Counting the bound states of the well 1/(1 + r²)^(3/2)

In the continuum in three dimensions, H = −∇² + V(r) (ħ = 1, mass ½), with V(r) = −100/(1 + r²)^(3/2). For E = 0, −14 and −40, limit the number N(ℓ) of levels below E with angular momentum ℓ, and the total Σ(2ℓ + 1)N(ℓ).

Limits and their constants are rounded outwards to the digits shown (lower ones down, upper ones up), before being turned into whole counts. The tables' limits and the percentages come from the printed numbers.

In t = ln r, N(ℓ) counts the levels of −d²/dt² − q below −λ², where λ = ℓ + ½ and q = r²(E − V). At E = 0, q = 100r²/(1 + r²)^(3/2), which peaks at r ≈ 1.4. As q ≤ 38.5 ≤ 6.5², only ℓ ≤ 5 can count (Hardy). Each nodal interval needs its own share of ∫q₊^p dt, where q₊ = max(q, 0) (Bargmann for p = 1, otherwise Glaser–Martin–Grosse–Thirring):
∫q₊ dt = 100, times 1/2, gives N ≤ 50.00/λ
∫q₊² dt = 2500, times 3/16, gives N ≤ 468.8/λ³
∫q₊⁴ dt = 2500000, times 945/8192, gives N ≤ 288400/λ⁷
∫√q₊ dt ≈ 26.221, times 2/π, gives N ≤ 16.70, as V is monotonic (Calogero–Cohn)
Solvable wells in t, with y ∝ r^b, give both limits. Pöschl and Teller's c + Ay/(1 + y)² has ⌈(√(A + b²/4) − 2√(λ² − c))/b − ½⌉ levels. A negative count means none. Interval arithmetic proves:
(a) Aimed at ℓ = 4, y = (r/1.5)^(5/4) allows q ≥ −17.75 + 220y/(1 + y)², so N ≥ ⌈11.376 − 8√(λ² + 17.75)/5⌉.
(b) Aimed at ℓ = 0, y = (r/1.9)^(3/2) allows q ≥ −0.5 + 124y/(1 + y)², so N ≥ ⌈6.940 − 4√(λ² + 0.5)/3⌉.
(c) Aimed at ℓ = 4, y = (r/1.5)² allows q ≤ 9.91 + 120y/(1 + y)², so N ≤ ⌈5.000 − √(λ² − 9.91)⌉ for λ² > 9.91.
(d) Aimed at ℓ = 0, y = (r/1.6)^(5/4) allows q ≤ 0.14 + 156y/(1 + y)², so N ≤ ⌈9.505 − 8√(λ² − 0.14)/5⌉.
The table has the three integral limits that depend on λ, which are to be rounded down, and the lettered ones, which are to be rounded up. Then come the range that all the limits prove, Calogero and Cohn's included, and the true N from a validated node count.
ℓ | p=1 | p=2 | p=4 | (a) | (b) | (c) | (d) | proved | N
0 | 100 | 3760 | 37000000 | 4.58 | 5.78 | none | 8.98 | 6–9 | 8
1 | 33.4 | 139 | 16900 | 4.22 | 4.72 | none | 7.19 | 5–8 | 6
2 | 20.0 | 30.1 | 473 | 3.53 | 3.47 | none | 5.56 | 4–6 | 5
3 | 14.3 | 10.94 | 44.9 | 2.61 | 2.17 | 3.48 | 3.94 | 3–4 | 3
4 | 11.2 | 5.15 | 7.72 | 1.51 | 0.86 | 1.79 | 2.33 | 2 | 2
5 | 9.10 | 2.82 | 1.90 | 0.29 | −0.46 | 0.50 | 0.73 | 1 | 1
The total, 101, is bracketed by 6 + 15 + 20 + 21 + 18 + 11 = 91 and 9 + 24 + 30 + 28 + 18 + 11 = 120. For ℓ ≤ 5, Bargmann alone allows 595, and all the integrals 270. Numerically, as λ rises from ½, N drops at λ ≈ 0.580, 1.271, 1.981, 2.710, 3.458, 4.225, 5.010 and 5.812. These have Σλ ≈ 25.047 and Σλ³ ≈ 468.77, which are 50% and 99.99% of their Lieb–Thirring limits, 50.00 and 468.8.

At E = −14, q = 2r²(50/(1 + r²)^(3/2) − 7), which peaks at r ≈ 0.89 and vanishes at 1.65. As q ≤ 21.93 ≤ 5.5², only ℓ ≤ 4 can count. The integrals are about 29.113, 446.92, 152090 and 9.1590, so N ≤ 14.56/λ, 83.80/λ³, 17550/λ⁷ and 5.84.
Morse's c + A(2y − y²) has ⌈(√A − √(λ² − c))/|b| − ½⌉ levels.
(a) Aimed at ℓ = 3, y = r/0.89 allows q ≥ −17.21 + 39(2y − y²), so N ≥ ⌈5.744 − √(λ² + 17.21)⌉.
(b) Aimed at ℓ = 0, y = (r/0.99)^(3/2) allows q ≥ −0.45 + 20(2y − y²), so N ≥ ⌈2.481 − 2√(λ² + 0.45)/3⌉.
(c) Aimed at ℓ = 3, y = (r/0.84)³ allows q ≤ 3.89 + 76y/(1 + y)², so N ≤ ⌈2.449 − 2√(λ² − 3.89)/3⌉ for λ² > 3.89.
(d) Aimed at ℓ = 0, y = (r/0.74)^(5/2) allows q ≤ 0.19 + 100y/(1 + y)², so N ≤ ⌈3.532 − 4√(λ² − 0.19)/5⌉.
ℓ | p=1 | p=2 | p=4 | (a) | (b) | (c) | (d) | proved | N
0 | 29.2 | 671 | 2250000 | 1.56 | 1.92 | none | 3.34 | 2–4 | 3
1 | 9.71 | 24.9 | 1030 | 1.33 | 1.38 | none | 2.39 | 2–3 | 2
2 | 5.83 | 5.37 | 28.8 | 0.90 | 0.75 | 1.43 | 1.57 | 1–2 | 2
3 | 4.16 | 1.96 | 2.73 | 0.31 | 0.10 | 0.53 | 0.76 | 1 | 1
4 | 3.24 | 0.92 | 0.47 | −0.38 | −0.56 | −0.24 | −0.05 | 0 | 0
The total, 26, is bracketed by 2 + 6 + 5 + 7 = 20 and 4 + 9 + 10 + 7 = 30.

At E = −40, q = 20r²(5/(1 + r²)^(3/2) − 2), which peaks at r ≈ 0.58 and vanishes at 0.918. As q ≤ 8.32 ≤ 3.5², only ℓ ≤ 2 can count. The integrals are about 9.4791, 53.864, 2597.2 and 5.0041, so N ≤ 4.740/λ, 10.10/λ³, 299.7/λ⁷ and 3.19.
(a) Aimed at ℓ = 0, y = (r/0.58)^(3/2) allows q ≥ −0.71 + 7.9(2y − y²), so N ≥ ⌈1.373 − 2√(λ² + 0.71)/3⌉.
(b) Aimed at ℓ = 2, y = (r/0.57)³ allows q ≤ 1.25 + 28.4y/(1 + y)², so N ≤ ⌈1.346 − 2√(λ² − 1.25)/3⌉ for λ² > 1.25.
(c) Aimed at ℓ = 0, y = (r/0.47)³ allows q ≤ 0.21 + 40y/(1 + y)², so N ≤ ⌈5/3 − 2√(λ² − 0.21)/3⌉.
ℓ | p=1 | p=2 | p=4 | (a) | (b) | (c) | proved | N
0 | 9.48 | 80.8 | 38400 | 0.71 | none | 1.54 | 1–2 | 1
1 | 3.16 | 2.993 | 17.6 | 0.22 | 0.68 | 0.72 | 1 | 1
2 | 1.90 | 0.65 | 0.50 | −0.39 | −0.14 | 0.03 | 0 | 0
The total, 4, is bracketed by 1 + 3 = 4 and 2 + 3 = 5.